A band-filling lower bound for the Hubbard model on the square lattice with diagonal bonds at n = 1/2

Spin-½ electrons move on an infinite two-dimensional lattice. The bond vectors, in the lattice basis, are of two types:
  α (sides): (1,0), (0,1), with t = 1
  β (diagonals): (1,1), (1,−1), with t = 0.25
Each site has eight bonds.

  H = −Σ_bonds t T_ij + Σ_sites U d_i,

with T_ij = Σ_σ (c†_iσ c_jσ + h.c.), n_i = n_i↑ + n_i↓ and d_i = n_i↑ n_i↓. Here U = 1. There are n = 1/2 electrons per site, and e is the ground-state energy per site. How well does Pauli's principle for the Hubbard operators bound e?

Bounds are rounded outwards (lower ones down, upper ones up). Gaps and percentages come from the printed numbers.

All sites are equivalent, so a ground state averaged over lattice symmetries and spin rotations has ⟨n_iσ⟩ = 1/4. Split c_σ into ξ_σ = c_σ(1 − n_−σ) and η_σ = c_σ n_−σ. Their mean anticommutators are 3/4 and 1/4, with no cross term. On a site Σ_σ η†η = 2d and ξ†η = 0, so for any μ and λ, H − μN is a quadratic form in (ξ, η). Each level ε of the hopping matrix gives it the block [[ε − μ, ε − λ], [ε − λ, ε − μ + 0.5]]. Since 0 ≤ A†A ≤ {A, A†} for any sum A of these operators, the matching block of occupations lies between 0 and diag(3/4, 1/4). Its least energy f is the sum of the negative eigenvalues of that diagonal matrix times the form's block. They solve E² − τE + D = 0, with τ the product's trace and D its determinant. With both spins,
  e ≥ 0.5μ + 2 avg f(ε),
where avg is the mean over the levels.

The band is ε = −2 cos k₁ − 2 cos k₂ − 0.5 cos(k₁ + k₂) − 0.5 cos(k₁ − k₂). Let w sum the products of t over the walks of j steps from the origin to each site. By j:
    1: 1 on (−1,0), (0,−1), (0,1), (1,0); 0.25 on (−1,−1), (−1,1), (1,−1), (1,1). Σw² = 4.25.
    2: 4.25 on (0,0); 2 on 4 sites; 1.125 on 4 sites; 1 on 4 sites; 0.5 on 8 sites; 0.0625 on 4 sites. Σw² = 45.140625.
The moment M_j = avg ε^j is (−1)^j w at the start, and M_2j = Σw². These and longer walks give M_1 = 0, M_2 = 4.25, M_3 = −6, M_4 = 45.140625, M_5 = −131.25, M_6 ≈ 691.66, M_7 ≈ −2641.4 and M_8 ≈ 12595. Numbers marked ≈ are rounded from exact fractions, which the later steps use.

A site's |t| add up to 5, so x = ε/5 lies in [−1, 1], and any polynomial p(x) ≤ f there gives a bound. It suffices that p ≤ 0, p ≤ τ and p² − τp + D ≥ 0, which exact root isolation confirms. The mean of x^j is M_j/5^j, shown rounded where it is long.
  μ = −1.1, λ = −1.3: τ = ε + 1.225, D = 0.01875ε + 0.013125, p = −2.619x² + 1.241x − 0.148, and −0.55 + 2(−0.148 − 2.619 × 0.17) gives e ≥ −1.7365.
  μ = −1.9, λ = −2.1: τ = ε + 2.025, D = 0.01875ε + 0.028125, p = −0.826x⁴ + 1.661x³ − 1.093x² + 0.259x − 0.021, and −0.95 + 2(−0.021 − 1.093 × 0.17 + 1.661 × (−0.048) − 0.826 × 0.072225) gives e ≥ −1.6424.
  μ = −1.2, λ = −1.4: τ = ε + 1.325, D = 0.01875ε + 0.015, p = −5.129x⁶ − 7.86x⁵ + 2.357x⁴ + 5.872x³ − 2.681x² + 0.231x − 0.006, and −0.6 + 2(−0.006 − 2.681 × 0.17 + 5.872 × (−0.048) + 2.357 × 0.072225 − 7.86 × (−0.042) − 5.129 × 0.044266) gives e ≥ −1.5407.
For the last, with each entry rounded from its exact value:
ε | τ | D | roots | f | p
−5 | −3.675 | −0.079 | −3.696, 0.021 | −3.696 | −3.702
−3.75 | −2.425 | −0.055 | −2.448, 0.023 | −2.448 | −2.466
−2.5 | −1.175 | −0.032 | −1.202, 0.027 | −1.202 | −1.213
−1.25 | 0.075 | −0.008 | −0.062, 0.137 | −0.062 | −0.307
0 | 1.325 | 0.015 | 0.011, 1.314 | 0 | −0.006
1.25 | 2.575 | 0.038 | 0.015, 2.560 | 0 | −0.024
2.5 | 3.825 | 0.062 | 0.016, 3.809 | 0 | −0.005
3.75 | 5.075 | 0.085 | 0.017, 5.058 | 0 | −0.896
5 | 6.325 | 0.109 | 0.017, 6.308 | 0 | −7.216

Upper bounds come from trial states. Uncorrelated sites, filled at random so as to minimize just the on-site terms, have energy 0. A Hartree–Fock state with no appreciable local spins and about equal densities on all sites gives e ≤ −1.4460. Separate strips holding 3/4 of the bonds, in matrix-product states of bond dimension 50, give e ≤ −1.2649. A gap is the distance from a lower bound to −1.4460, relative to the energy 1.4460 gained over the uncorrelated sites.

Higher degrees use longer walks:
highest degree allowed | μ | λ | lower bound | gap | seconds
2 | −1.1 | −1.3 | −1.7365 | 20% | 0.2
4 | −1.9 | −2.1 | −1.6424 | 14% | 0.2
6 | −1.2 | −1.4 | −1.5407 | 6.5% | 0.2
8 | −1.46 | −1.69 | −1.5068 | 4.2% | 0.3
12 | −1.35 | −1.58 | −1.4806 | 2.4% | 0.5
16 | −1.28 | −1.51 | −1.4728 | 1.9% | 0.7
24 | −1.28 | −1.51 | −1.4662 | 1.4% | 1

Bounding the two parts of H separately gives −1.5170 for the free band (at degree 24) and 0 for the on-site term, a gap of 4.9%. The table's last row closes 72% of that. With λ = μ, so that no multiple of ξ†η = 0 is added to H − μ Σ c†c, degree 24 gives −1.5027 in place of −1.4662.

Anderson's bound instead spreads one cell of H − μN over equivalent terms of an operator h on the sites 00 01 02 10 11 12, numbered from 1, and takes its lowest level over all particle numbers. Sites are named by position, so 10 is the site at (1,0). The best weights, at μ = −0.98, round to
  h = −1.54(T_12 + T_23 + T_45 + T_56)/4 − 0.26(T_14 + T_36)/2 − 0.2 T_25 − 0.5(T_15 + T_24 + T_26 + T_35)/4 + 0.06(d_1 + d_3 + d_4 + d_6)/4 + 0.94(d_2 + d_5)/2 + 0.5(n_1 + n_3 + n_4 + n_6)/4 + 0.48(n_2 + n_5)/2.
With 0, 1, 2, … electrons the lowest levels are about 0.00, −0.70, −1.362, −1.365, −1.364, −1.357, −1.329, −1.07, −0.80, 0.03, 0.86, 1.88, 2.96. The proved minimum gives e ≥ −1.3649 − 0.98 × 0.5 = −1.8549. A separate certificate, not shown, has less rounded coefficients, and its own minimum over all particle numbers gives −1.8528.
Below, U varies, and new upper bounds are from mean-field states.
U | separate parts | degree 24 | cluster | upper bound
0.25 | −1.5170 | −1.5023 | −1.8924 | −1.4929
0.5 | −1.5170 | −1.4888 | −1.8783 | −1.4772
1 | −1.5170 | −1.4662 | −1.8528 | −1.4460
2 | −1.5170 | −1.4330 | −1.8076 | −1.3835
4 | −1.5170 | −1.3941 | −1.7338 | −1.2585
The cluster never beats the degree-24 bound here.

Result: −1.4662 ≤ e ≤ −1.4460, a gap of 1.4%. The lower bound comes from band filling at degree 24, by a separate certificate that is not shown.